One electron in B₂H₄¹³⁺, with neighbouring nuclei 1.2 bohr apart

Nuclei of charges 5, 5, 1, 1, 1 and 1 are fixed at the corners ±x, ±y and ±z of a regular octahedron of edge 1.2 bohr. In atomic units and in the continuum, an electron has h = −∇²/2 − Σ Zₖ/rₖ. Bound its lowest level E.

Final and intermediate bounds are rounded outwards (lower ones down, upper ones up), with their coefficients rounded in the safe direction and distances between nuclei down. Gaps come from the printed bounds.

1. The united atom. With kinetic shares 5/14, 5/14, 1/14, 1/14, 1/14, 1/14, h is an average of atoms of charge 14, so E ≥ −14²/2 = −98.

2. A ball around each nucleus. For any vector field F, −∇² ≥ div F − F². Take F outward, of size Z(1 − x²) with x = r/a, in disjoint balls of radius a, and zero outside. In a ball that leaves the potential −W, with W ≤ Z²(1 − x²)²/2 + 2Zx/a + Σ Zₖ/(dₖ − ax), summed over the other nuclei at distances dₖ. That sum is convex, so it lies below its chord. The resulting quartic is convex for x ≥ 0.6, and below that x² − x⁴/2 ≥ 0.82x². Outside the balls the attraction is harmonic, so it peaks on a surface, where it's below W. Hence E ≥ −max W.
Nuclei 1 and 2, a = 0.72: the chord runs from 4/1.2 + 5/1.697 ≤ 6.280 to 4/0.48 + 5/0.977 ≤ 13.46, so
W ≤ 18.78 + 21.07x − 25x² + 25x⁴/2 ≤ max(18.78 + 21.07²/(4·20.5), 27.35) = 27.35.
Nuclei 3, 4, 5 and 6, a = 0.48: the chord runs from 12/1.2 + 1/1.697 ≤ 10.59 to 12/0.72 + 1/1.217 ≤ 17.49, so
W ≤ 11.09 + 11.07x − x² + x⁴/2 ≤ max(11.09 + 0.6·11.07 − 0.36·0.82, 21.66) = 21.66.
So E ≥ −27.35.

3. A trial state. Put e^(−s) at nucleus 1, with s = 5r. Its kinetic energy is (1/2)·5², and its potential is 5·v(s), with v = 1/s − (1/s + 1)e^(−2s).
Charge 5 at the centre: v = 1.
Charge 4 at distance 1.2: s = 6 and v ≥ 0.16665.
Charge 5 at distance 1.2√2: s ≤ 8.4853 and v ≥ 0.11785.
So E ≤ (1/2)·5² − 5·(5 + 4·0.16665 + 5·0.11785) ≤ −18.77.

Result: −27.35 ≤ E ≤ −18.77. Relative to the trial state's total binding, 18.77, the gaps are 422% (united atom) and 45.7% (balls). The nuclei repel by 44/1.2 + 27/(1.2√2) ≥ 52.57, so the total is at least 25.22, above the −25/2 of separated nuclei.

Second case. Nuclei of charges 5, 5, 1, 1, 1 and 1 are fixed at the corners ±x, ±y and ±z of a regular octahedron of edge 1.65 bohr.

1. The united atom. As in the last case.

2. A ball around each nucleus.
Nuclei 1 and 2, a = 0.99: the chord runs from 4/1.65 + 5/2.333 ≤ 4.568 to 4/0.66 + 5/1.343 ≤ 9.784, so
W ≤ 17.068 + 15.32x − 25x² + 25x⁴/2 ≤ max(17.068 + 15.32²/(4·20.5), 19.888) ≤ 19.94.
Nuclei 3, 4, 5 and 6, a = 0.66: the chord runs from 12/1.65 + 1/2.333 ≤ 7.702 to 12/0.99 + 1/1.673 ≤ 12.72, so
W ≤ 8.202 + 8.049x − x² + x⁴/2 ≤ max(8.202 + 0.6·8.049 − 0.36·0.82, 15.751) ≤ 15.76.
So E ≥ −19.94.

3. A trial state. Put e^(−s) at nucleus 1, with s = 5r. Its kinetic energy is (1/2)·5², and its potential is 5·v(s), with v = 1/s − (1/s + 1)e^(−2s).
Charge 5 at the centre: v = 1.
Charge 4 at distance 1.65: s = 8.25 and v ≥ 0.12121.
Charge 5 at distance 1.65√2: s ≤ 11.668 and v ≥ 0.085704.
So E ≤ (1/2)·5² − 5·(5 + 4·0.12121 + 5·0.085704) ≤ −17.06.

Result: −19.94 ≤ E ≤ −17.06. Relative to the trial state's total binding, 17.06, the gaps are 474% (united atom) and 16.9% (balls). The nuclei repel by 44/1.65 + 27/(1.65√2) ≥ 38.23, so the total is at least 18.29, above the −25/2 of separated nuclei.

Third case. Nuclei of charges 5, 5, 1, 1, 1 and 1 are fixed at the corners ±x, ±y and ±z of a regular octahedron of edge 3 bohr.

1. The united atom. As in the last case.

2. A ball around each nucleus.
Nuclei 1 and 2, a = 1.8: the chord runs from 4/3 + 5/4.242 ≤ 2.513 to 4/1.2 + 5/2.442 ≤ 5.381, so
W ≤ 15.013 + 8.424x − 25x² + 25x⁴/2 ≤ max(15.013 + 8.424²/(4·20.5), 10.937) ≤ 15.88.
Nuclei 3, 4, 5 and 6, a = 1.2: the chord runs from 12/3 + 1/4.242 ≤ 4.236 to 12/1.8 + 1/3.042 ≤ 6.996, so
W ≤ 4.736 + 4.427x − x² + x⁴/2 ≤ max(4.736 + 0.6·4.427 − 0.36·0.82, 8.663) ≤ 8.67.
So E ≥ −15.88.

3. A trial state. Put e^(−s) at nucleus 1, with s = 5r. Its kinetic energy is (1/2)·5², and its potential is 5·v(s), with v = 1/s − (1/s + 1)e^(−2s).
Charge 5 at the centre: v = 1.
Charge 4 at distance 3: s = 15 and v ≥ 0.066666.
Charge 5 at distance 3√2: s ≤ 21.214 and v ≥ 0.047138.
So E ≤ (1/2)·5² − 5·(5 + 4·0.066666 + 5·0.047138) ≤ −15.01.

Result: −15.88 ≤ E ≤ −15.01. Relative to the trial state's total binding, 15.01, the gaps are 553% (united atom) and 5.8% (balls). The nuclei repel by 44/3 + 27/(3√2) ≥ 21.03, so the total is at least 5.15, above the −25/2 of separated nuclei.